Is the ground state in a magnetic field rotationally symmetric?

(a) A particle in the plane has H = −∇² − BL + B²r²/4 + v, with L its angular momentum, B = 4 and v = r + 1/r. Let E(m) be its lowest energy with L = m. Without a field the ground state has m = 0. Prove or refute that it still has.
(b) As in (a), with v = r + 2/r.
(c) As in (a), with v = r + 16/r.

Bounds are rounded outwards (lower ones down, upper ones up). Differences and percentages come from the rounded numbers as printed.

(a) For ψ = rᵐe^(imθ)f(r) with m ≥ 0, f is a radial function in 2m + 2 dimensions with V = v + B²r²/4 − mB, and E(−m) = E(m) + 2mB.

For m = 2, V = 4r² + r − 8 + 1/r. The state f = e^(−a²r²/2) has ⟨rⁿ⁺²⟩/⟨rⁿ⟩ = (n + 6)/(2a²) and ⟨r⟩ = 15√π/(16a), and kinetic energy 3a². So ⟨H⟩ = 3a² + 12/a² + 15√π/(16a) − 8 + 3√π·a/8, which has a minimum near a = 1.42, and a = 3/2 gives E(2) ≤ 27/4 + 16/3 + 5√π/8 − 8 + 9√π/16 = 49/12 + 19√π/16 < 6.19.

For m = 0, V = 4r² + r + 1/r. For real W(r), integrating ‖ψ′ + Wψ‖² by parts gives H = A†A + U, with A = d/dr + W and U = V + div W − W², where div W = W′ + W/r (it is enough to treat ψ that vanish near r = 0). As A†A ≥ 0, E(0) ≥ inf U, and a number lies under U if the difference can be written with no negative term. With W = br + a, U = (4 − b²)r² + (1 − 2ab)r + 2b − a² + (a + 1)/r, and inf U is largest near a = −0.287 and b = 2.00. For W = 2r − 1/4,
  div W = 4 − 1/(4r) and W² = 4r² − r + 1/16
  U = 2r + 63/16 + 3/(4r)
  r(U − 51/8) = 2r² − 39r/16 + 3/4 = 2(r − 39/64)² + 15/2048 ≥ 0
so E(0) ≥ 51/8 > 6.37.

So the claim is false. Uncertified, the levels for m = 0 to 4 are 6.929, 6.187, 6.114, 6.151 and 6.223. The proved E(0) − E(2) ≥ 6.37 − 6.19 = 0.18 is 22% of the numerical difference.

(b) For m = 4, V = 4r² + r − 16 + 2/r. The state f = e^(−a²r²/2) has ⟨rⁿ⁺²⟩/⟨rⁿ⟩ = (n + 10)/(2a²) and ⟨r⟩ = 315√π/(256a), and kinetic energy 5a². So ⟨H⟩ = 5a² + 20/a² + 315√π/(256a) − 16 + 35√π·a/64, which has a minimum near a = 1.42, and a = 3/2 gives E(4) ≤ 45/4 + 80/9 + 105√π/128 − 16 + 105√π/128 < 7.05.

For m = 0, V = 4r² + r + 2/r. With W = ar, U = (4 − a²)r² + r + 2a + 2/r, and inf U is largest near a = 1.61. For W = 3r/2,
  div W = 3 and W² = 9r²/4
  U = 7r²/4 + r + 3 + 2/r
  r(U − 59/8) = 7r³/4 + r² − 35r/8 + 2 = (r − 3/4)²(7r/4 + 227/64) + (5/64)(r − 1/4)² ≥ 0
so E(0) ≥ 59/8 > 7.37.

So the claim is false. Uncertified, the levels for m = 0 to 5 are 8.802, 7.388, 7.045, 6.936, 6.912 and 6.929. The proved E(0) − E(4) ≥ 7.37 − 7.05 = 0.32 is 17% of the numerical difference.

(c) For m = 5, V = 4r² + r − 20 + 16/r. The state f = e^(−a²r²/2) has ⟨rⁿ⁺²⟩/⟨rⁿ⟩ = (n + 12)/(2a²) and ⟨r⟩ = 693√π/(512a), and kinetic energy 6a². So ⟨H⟩ = 6a² + 24/a² + 693√π/(512a) − 20 + 63√π·a/16, which has a minimum near a = 1.31, and a = 4/3 gives E(5) ≤ 32/3 + 27/2 + 2079√π/2048 − 20 + 21√π/4 < 15.28.

For m = 0, V = 4r² + r + 16/r. With W = ar, U = (4 − a²)r² + r + 2a + 16/r, and inf U is largest near a = 0.630. For W = r,
  div W = 2 and W² = r²
  U = 3r² + r + 2 + 16/r
  r(U − 62/3) = 3r³ + r² − 56r/3 + 16 = (r − 4/3)²(3r + 9) ≥ 0
so E(0) ≥ 62/3 > 20.66.

So the claim is false. Uncertified, the levels for m = 0 to 5 are 23.823, 20.540, 18.402, 16.970, 15.960 and 15.217. The proved E(0) − E(5) ≥ 20.66 − 15.28 = 5.38 is 63% of the numerical difference.